Bounds on the spin states of a dimer of edge-sharing t₂g ions with four electrons

The cluster has six orbitals and four electrons, with model parameters in eV:
- ion A: orbitals xz, yz and xy at ε = 0, with xy raised by 1; U = 2.5, J = 0.5
- ion B: orbitals xz, yz and xy at ε = −1, with xy raised by 1; U = 2.5, J = 0.5
Each atom has Σ εᵢnᵢ + U Σ nᵢ↑nᵢ↓, plus Kanamori's (U − 5J/2)nᵢnⱼ − 2J Sᵢ·Sⱼ + J(c†ᵢ↑c†ᵢ↓cⱼ↓cⱼ↑ + h.c.) for each pair of its orbitals. The hopping −t Σσ (c†ᵢσ cⱼσ + h.c.) has t = 0.2 for A(xy)–B(xy); t = −0.2 for A(xz)–B(yz) and A(yz)–B(xz).

E(S) is this finite model's lowest energy with total spin S. Which spin is lowest, and how much of the Hilbert space does a proof need?

Bounds are rounded outwards (lower ones down, upper ones up, after a tiny safety margin that can shift even round values). Unless stated otherwise, differences and percentages come from the printed numbers, and those marked ≤ are rounded up.

Write n(s) for an atom with n electrons and spin s. The atomic multiplets used below are
- A: 0(0) at 0; 1(1/2) at 0; 2(1) at 1 and 2; 2(0) at 2, 2.719 and 4.781; 3(1/2) at 4.882 and 7.118
- B: 1(1/2) at −1; 2(1) at −1 and 0; 2(0) at 0 and 0.719; 3(1/2) at 1.882 and 4.118; 4(0) at 5.814

Sort the states of spin S into classes by the multiplet on each atom. If a state's parts have lengths xₖ, then ⟨H⟩ ≥ Σ fₖxₖ² − 2Σ τₖₗxₖxₗ, where fₖ is class k's atomic energy and τₖₗ, for l < k, is the norm of the hopping between two classes. So this comparison matrix's lowest eigenvalue bounds E(S) from below. H also conserves the parity of the electron count in each of {A(xz), B(yz)}, {A(yz), B(xz)} and {A(xy), B(xy)}, so each parity sector can have its own matrix, and E(S) is at least the least of their bounds. Numerically a lowest state lies in (even, even, even) for S = 0, 1 and 2. There the matrix has 26 classes for S = 0, 14 classes for S = 1 and two classes for S = 2, of which the table lists the main ones.

class | A B | f | τ to earlier rows, S = 0 | τ to earlier rows, S = 1 | τ to earlier rows, S = 2 | x² at the bound, S = 0 | true weight
1 | 2(1) 2(1) | 0 | – | – | – | 0.956 | 0.959
2 | 2(0) 2(1) | 1 | no such state | – | no such state | – | –
3 | 2(1) 2(0) | 1 | no such state | – | no such state | – | –
4 | 1(1/2) 3(1/2) | 1.882 | 0.337 to 1 | 0.275 to 1, 0.195 to 2, 0.195 to 3 | no such state | 0.033 | 0.031
5 | 2(0) 2(0) | 2 | 0.275 to 4 | no such state | no such state | 0.001 | 0.001
6 | 2(1) 2(1) | 2 | 0.0563 to 4 | 0.0460 to 4 | – | 0.0001 | 0.00001
7 | 2(0) 2(0) | 2 + 0.719 = 2.719 | 0.205 to 4 | no such state | no such state | 0.0004 | <10⁻⁵
8 | 2(0) 2(0) | 2.719 = 2.719 | 0.181 to 4 | no such state | no such state | 0.0004 | <10⁻⁵
9 | 2(0) 2(0) | 3.438 | 0.190 to 4 | no such state | no such state | 0.0002 | 0.0002
10 | 3(1/2) 1(1/2) | 3.882 | 0.337 to 1, 0.275 to 5, 0.0563 to 6, 0.181 to 7, 0.205 to 8, 0.190 to 9 | 0.275 to 1, 0.195 to 2, 0.195 to 3, 0.0460 to 6 | no such state | 0.008 | 0.008
11 | 1(1/2) 3(1/2) | 4.118 | 0.0796 to 1, 0.0650 to 5, 0.238 to 6, 0.0589 to 7, 0.0427 to 8, 0.0547 to 9 | 0.0650 to 1, 0.0460 to 2, 0.0460 to 3, 0.195 to 6 | no such state | 0.0004 | 0.0004
12 | 2(0) 2(0) | 4.781 | 0.0718 to 4, 0.0114 to 10, 0.0170 to 11 | no such state | no such state | 0.00002 | <10⁻⁵
13 | 0(0) 4(0) | 5.814 | 0.393 to 4, 0.0188 to 11 | no such state | no such state | 0.0001 | 0.0001
14 | 3(1/2) 1(1/2) | 6.118 | 0.0796 to 1, 0.0650 to 5, 0.238 to 6, 0.0427 to 7, 0.0589 to 8, 0.0547 to 9, 0.273 to 12 | 0.0650 to 1, 0.0460 to 2, 0.0460 to 3, 0.195 to 6 | no such state | 0.0002 | 0.0002
the rest | … | … | … | … | … | 0.00007 | 0.00003

With their entries unrounded, the whole matrices' lowest eigenvalues are at least −0.0956, −0.0637 and −0.0001. Next, keep all states below a cut in f. Alone they give an upper bound. Keeping their coupling to the rest, whose own block is replaced by floors from its comparison matrix, gives a lower bound. For S = 0 the cuts keep 1, 29, 86 and 100 of 105 states. The last row is a verified diagonalization, and the others took 0.5 s in all.

method | E(0) | E(1) | E(2)
classes by charge alone | ≥ −0.178 | ≥ −0.268 | ≥ −0.099
classes by multiplet | ≥ −0.096 | ≥ −0.067 | ≥ −0.001
classes by multiplet and parity | ≥ −0.096 | ≥ −0.064 | ≥ −0.001
cut at 1 eV | [−0.096, 0.001] | [−0.064, 0.001] | [−0.001, 0.001]
cut at 3 eV | [−0.096, −0.059] | [−0.061, −0.039] | [−0.001, 0.001]
cut at 6 eV | [−0.094, −0.091] | [−0.060, −0.059] | [−0.001, 0.001]
cut at 10 eV | [−0.094, −0.093] | [−0.060, −0.059] | [−0.001, 0.001]
all states | [−0.0931, −0.0930] | [−0.0600, −0.0599] | [−0.0001, 0.0001]

For S = 0 the multiplet bound in the sector shown misses the last row's upper end by 0.0026 eV, or 2.8% of |E(0)|, which measures the gain from hopping. Making the true state's couplings between classes all negative accounts for 15% of the unrounded slack; that part is interference around loops of classes. The ground state is a singlet, and the triplet is 33.0 to 33.2 meV higher. Given its upper bound, the rows down to classes by multiplet already exclude the other spins shown. Successive intervals from S = 0 are in the ratio 1 : 1.81, where a Heisenberg coupling gives 1 : 2 and pure double exchange gives equal ones.

With every hopping scaled, the bound by multiplet and parity and a numerical eigenvector give these brackets.

factor | E(0) | E(1) | E(2) | width/|E(0)|
0.25 | [−0.00578, −0.00576] | [−0.00386, −0.00383] | [−0.00001, 0.00001] | ≤0.35%
0.5 | [−0.02329, −0.02311] | [−0.01552, −0.01527] | [−0.00001, 0.00001] | 0.78%
1.5 | [−0.223, −0.210] | [−0.148, −0.131] | [−0.00001, 0.00001] | 6.2%
2 | [−0.412, −0.374] | [−0.271, −0.224] | [−0.00001, 0.00001] | 10%